Two bosons and an impurity in a one-dimensional trap

Two identical bosons A of mass 3 and an atom B of mass 1 move on a continuous line, each in a harmonic trap with ħ = ω = 1. Pairs repel by gδ(x − x′), with g(AA) = 1 and g(AB) = 5. E is the lowest level of even parity of the internal motion, without the centre of mass's ½.

Bounds are rounded outwards (lower ones down, upper ones up). Gaps come from the printed numbers.

In mass-scaled coordinates this is a plane oscillator, where a pair of reduced mass μ makes a δ line of strength γ = g√μ: 1√(3/2) = 1.2247 for AA and 5√(3/4) = 4.3301 for AB. Each ordering fills a wedge of angle φ, with cos²φ = (3/2) × (3/4)/3² = 1/8 (69.295°) for AAB and cos²φ = (3/4) × (3/4)/1² = 9/16 (41.410°) for ABA. Free levels are 1, 3, 3, 5, 5, 5, 7, 7, …, and hard cores on all three pairs give 1 + 180°/69.295° in AAB, so 1 ≤ E ≤ 3.598.

In the free state with (0, 0) quanta along and across AA, √π V = 1.2247 + 2 × 4.3301 ≈ 9.885, so first order estimates 1 + 9.885/√π = 6.577, beyond even the hard-core value.

Weinstein weakens each line by letting it act on only n Hermite modes. With G their free resolvent, each negative eigenvalue of 1/γ + G(ε) is a level lifted above ε. Take ε = 2.27 and the mode exp(−x²/2), which leaves 1.77 for the motion across. On one line G = Γ(−0.635)/2Γ(−0.135) = 0.23587. Between lines √π G = Σⱼ C(2j, j) 4⁻ʲ cos²ʲφ/(2j + 1 − ε):
AA and AB: −1/1.27 + (1/16)/0.73 + (3/512)/2.73 + (5/8192)/4.73 + 6.68×10⁻⁵/6.73 + …, so the whole series gives G = −0.39465
AB and the other AB: −1/1.27 + (9/32)/0.73 + (243/2048)/2.73 + 0.0556/4.73 + 0.0274/6.73 + …, so G = −0.19185.
On AA and the normalized sum of the AB modes (whose coupling to AA gains √2), 1/γ + G = [[0.81650 + 0.23587, −0.55812], [−0.55812, 0.23094 + 0.23587 − 0.19185]], with eigenvalues −0.016 and 1.34. Of one free level under 2.27, none can stay, so E ≥ 2.27. At 2.32, [[1.100, −0.529], [−0.529, 0.356]] lifts zero of one, too few.

Rayleigh–Ritz with polynomials in each wedge's polar coordinates gives upper bounds. Gaps are relative to the shift from 1, about 1.66.
n | trial functions | lower | upper | gap | time
1 | 6 | 2.27 | 2.78 | 31% | 80 ms
2 | 15 | 2.631 | 2.666 | 2.1% | 90 ms
4 | 45 | 2.6593 | 2.6646 | 0.32% | 0.099 s
8 | 91 | 2.6632 | 2.6646 | 0.084% | 0.14 s
16 | 191 | 2.66417 | 2.66454 | 0.022% | 0.26 s
32 | 305 | 2.66441 | 2.66454 | 0.0078% | 0.65 s
So 2.66441 ≤ E ≤ 2.66454. Eight modes give 2.133 without AA (whose trial ⟨V⟩ is 0.340) and 1.447 without AB (whose trial ⟨V⟩ is 0.189).

The same methods enclose the other low levels of this symmetry.
level | free | bounds (lower at n = 8) | all cores hard
second | 3 | [4.5159, 4.5182] | 1 + 180°/41.410° ≈ 5.347 in ABA
third | 3 | [4.5833, 4.5852] | 3 + 180°/69.295° ≈ 5.598 in AAB
fourth | 5 | [5.326756, 5.326793] | 1 + 360°/69.295° ≈ 6.195 in AAB
fifth | 5 | [6.4124, 6.4169] | 3 + 180°/41.410° ≈ 7.347 in ABA
sixth | 5 | [6.5088, 6.5129] | 5 + 180°/69.295° ≈ 7.598 in AAB

Scaling all couplings:
g(AA), g(AB) | lower at n = 16 | upper
0.1, 0.5 | 1.460389 | 1.460419
0.5, 2.5 | 2.28296 | 2.28329
2, 10 | 3.00463 | 3.00490
10, 50 | 3.454802 | 3.454857